The best shape of cluster for the spinless model with two repulsions on the cubic lattice of linked octahedra at n = 1/2

Spinless fermions move on an infinite three-dimensional lattice with sites A, B, C, D, E and F in each cell. Each cell's bonds, with the far end's cell offset in brackets, are of three types:
  α: A–B, A–C, A–E, A–F, B–C, B–D, B–F, C–D, C–E, D–E, D–F, E–F, with t = 1, V = 6
  β: A–D(1,0,0), B–E(0,1,0), C–F(0,0,1), with t = 1, V = 6
  γ (farther pairs): A–D, B–E, C–F, with t = 0, V = 4.5
Each site has six bonds.

  H = Σ_bonds [−t T_ij + V q_i q_j],

with T_ij = c†_i c_j + h.c. and q_i = n_i − ½. There are n = 1/2 fermions per site, or 3 per cell, and e is the ground-state energy per site.

Which of these clusters of seven sites gives the highest lower bound on e? Sites are named by position, so B100 is site B of cell (1,0,0).
  (a) A000 B000 B010 E010 B020 E020 E030
  (b) A000 B000 C000 C001 F001 F002 E010
  (c) A000 B000 D000 B100 D100 D110 E110
  (d) A000 D000 A100 B100 D100 E100 D200
  (e) A000 B000 C000 D000 C001 F001 F002
  (f) A000 B000 C000 D000 F001 A100 D100
  (g) A000 B000 C000 D000 E000 C010 E010
  (h) A000 B000 C000 D000 E000 A001 F001
  (i) A000 B000 C000 D000 E000 F000 F001

Bounds are rounded outwards (lower ones down, upper ones up). Gaps come from the printed numbers.

Averaging a ground state over the lattice's symmetries keeps its energy and gives equivalent terms equal means. All sites are equivalent. So if a cluster operator h has the same total coefficient, for each type of term, as one cell of H − μ Σ q_i, then 6e = ⟨h⟩, which is at least the lowest level λ of h over all sectors of particle number. Each bound has its own best μ, and a cluster's means refer to a mixture of the lowest states of h with the right density. A cell has twelve α bonds, three β bonds and three γ bonds, so with the sites numbered as listed, equal weights are:
cluster | bonds | shape | weight of a bond (α, β, γ) | of a site
(a) | α 12, β 24 36 57, γ 34 56 | path | 12, 1, 3/2 | 6/7
(b) | α 12 13 23, β 27 35 46, γ 45 | triangle, four dangling sites | 4, 1, 3 | 6/7
(c) | α 12 23 45 67, β 15 47, γ 13 | triangle, four dangling sites | 3, 3/2, 3 | 6/7
(d) | α 34 36 45 56, β 15 37, γ 12 35 46 | four triangles, three dangling sites | 3, 3/2, 1 | 6/7
(e) | α 12 13 23 24 34, β 36 57, γ 14 56 | four triangles, three dangling sites | 12/5, 3/2, 3/2 | 6/7
(f) | α 12 13 23 24 34, β 17 35, γ 14 67 | four triangles, three dangling sites | 12/5, 3/2, 3/2 | 6/7
(g) | α 12 13 15 23 24 34 35 45 67, β 27, γ 14 25 | ten triangles, two dangling sites | 4/3, 3, 3/2 | 6/7
(h) | α 12 13 15 23 24 34 35 45 67, β 37, γ 14 25 | ten triangles, two dangling sites | 4/3, 3, 3/2 | 6/7
(i) | α 12 13 15 16 23 24 26 34 35 45 46 56, β 37, γ 14 25 36 | 20 triangles, one dangling site | 1, 3, 1 | 6/7

Upper bounds come from trial states. Uncorrelated sites, filled at random, have energy 0. A Hartree–Fock state in a doubled cell (densities that differ by up to 0.88 on equivalent sites) gives e ≤ −1.8192. Separate rods holding 8/9 of the bonds, in matrix-product states of bond dimension 20, give e ≤ −1.5018. A gap is the distance from a lower bound to −1.8192, relative to the energy 1.8192 gained over the uncorrelated sites.

Each bound is at its best μ. N lists the particle numbers in one optimal mixture, with uncertified probabilities.
cluster | equal weights | optimized weights | gap | N | seconds
(a) | −6.1546 | −5.7161 | 214% | 3 (0.50), 4 (0.50) | 0.2
(b) | −3.3599 | −3.0348 | 67% | 3 (0.50), 4 (0.50) | 0.2
(c) | −4.1862 | −3.8808 | 113% | 3 (0.50), 4 (0.50) | 0.1
(d) | −3.9081 | −3.5606 | 96% | 2 (0.45), 3 (0.05), 4 (0.05), 5 (0.45) | 0.1
(e) | −3.1609 | −2.5647 | 41% | 2 (0.072), 3 (0.393), 4 (0.490), 5 (0.043), others (0.002) | 0.1
(f) | −3.0405 | −2.5385 | 40% | 2 (0.106), 3 (0.289), 4 (0.605) | 0.1
(g) | −2.6375 | −2.2744 | 25% | 2 (0.064), 3 (0.372), 4 (0.564) | 0.2
(h) | −2.5427 | −2.1633 | 19% | 2 (0.022), 3 (0.625), 4 (0.183), 5 (0.170) | 0.1
(i) | −2.3685 | −2.1081 | 16% | 2 (0.01), 3 (0.52), 4 (0.42), 5 (0.05) | <0.1

Cluster (i) is best either way. Reweighting helps (e) most, by 0.5962.

The weights of (a), at μ = 0, round to
  h = −12 T_12 − 2.54 T_24 − 0.35 T_36 − 0.11 T_57 + 72 q_1 q_2 + 18.05 q_2 q_4 − 0.04 q_3 q_6 − 0.01 q_5 q_7 + 9.08 q_3 q_4 + 4.42 q_5 q_6.
With 0, 1, 2, … fermions the lowest levels are about 25.87, −27.57, −32.12, −34.298, −34.298, −32.12, −27.57, 25.87. The proved minimum gives e ≥ −34.2977/6 ≥ −5.7163. A separate certificate, not shown, has less rounded coefficients, and its own minimum over all particle numbers gives −5.7161.

The weights of (h), at μ = 0.09, round to
  h = −1.42(T_12 + T_15 + T_24 + T_45)/4 − 10.58(T_13 + T_23 + T_34 + T_35)/4 − 3 T_37 + 29.01(q_1 q_2 + q_1 q_5 + q_2 q_4 + q_4 q_5)/4 + 42.99(q_1 q_3 + q_2 q_3 + q_3 q_4 + q_3 q_5)/4 + 18 q_3 q_7 + 13.5(q_1 q_4 + q_2 q_5)/2 − 2.15(q_1 + q_2 + q_4 + q_5)/4 + 0.03 q_3 + 1.58 q_7.
The levels are about 26.14, −6.50, −12.975, −12.980, −12.983, −12.983, −6.91, 25.60. The proved minimum gives e ≥ −12.9833/6 ≥ −2.1639. A separate certificate with less rounded coefficients gives −2.1633.

For (i), at μ = −0.14, h is the sum over rows of the coefficient times the average of the operators.
operators | equal share | mean at equal shares (uncertified) | optimized coefficient, rounded
T_ij on α bonds, total −12:
  T_12, T_15, T_24, T_45 | 1/3 | 0.37 | −1.24
  T_13, T_23, T_34, T_35 | 1/3 | 0.08 | −9.63
  T_16, T_26, T_46, T_56 | 1/3 | 0.42 | −1.13
q_i q_j on α bonds, total 72:
  q_1 q_2, q_1 q_5, q_2 q_4, q_4 q_5 | 1/3 | −0.06 | 17.26
  q_1 q_3, q_2 q_3, q_3 q_4, q_3 q_5 | 1/3 | −0.04 | 42.42
  q_1 q_6, q_2 q_6, q_4 q_6, q_5 q_6 | 1/3 | −0.07 | 12.32
q_i q_j on γ bonds, total 13.5:
  q_1 q_4, q_2 q_5 | 2/3 | −0.0007 | 5.47
  q_3 q_6 | 1/3 | 0.03 | 8.03
q_i, total 0.84:
  q_1, q_2, q_4, q_5 | 4/7 | 0.06 | 0.11
  q_3 | 1/7 | −0.03 | 0.32
  q_6 | 1/7 | −0.25 | 0.03
  q_7 | 1/7 | 0.03 | 0.38
The terms that leave no choice add −3 T_37 + 18 q_3 q_7.
The levels are about 25.45, −9.83, −12.644, −12.647, −12.653, −12.645, −9.56, 26.29. The proved minimum gives e ≥ −12.6535/6 ≥ −2.1090. A separate certificate with less rounded coefficients gives −2.1081. Equal weights let ⟨T_16⟩ exceed ⟨T_13⟩ by 0.34, and the optimum brings both to about 0.26.

The gap 0.2889 of (i) splits among the terms of H by the difference of their uncertified means:
term | coefficient per site | mean in the bound | in the best trial state | part of the gap
T_ij on α bonds | −2 | 0.261 | 0.168 | 0.186
T_ij on β bonds | −0.5 | 0.592 | 0.276 | 0.158
q_i q_j on α bonds | 12 | −0.066 | −0.073 | −0.084
q_i q_j on β bonds | 3 | −0.201 | −0.205 | −0.012
q_i q_j on γ bonds | 2.25 | 0.048 | 0.066 | 0.041

Two shapes can share H, each adding its own λ. Pairing (i) with (a), (b), (c), (d), (e), (f), (g) or (h) gains nothing at this precision.

Result: −2.1081 ≤ e ≤ −1.8192, a gap of 16%. The lower bound comes from the separate certificate for cluster (i).

With V tripled, the optimized bounds become (a) −13.7065, (b) −7.2700, (c) −9.7982, (d) −9.6969, (e) −6.1248, (f) −6.0891, (g) −5.1270, (h) −5.0448 and (i) −4.9451, so the lead is unchanged.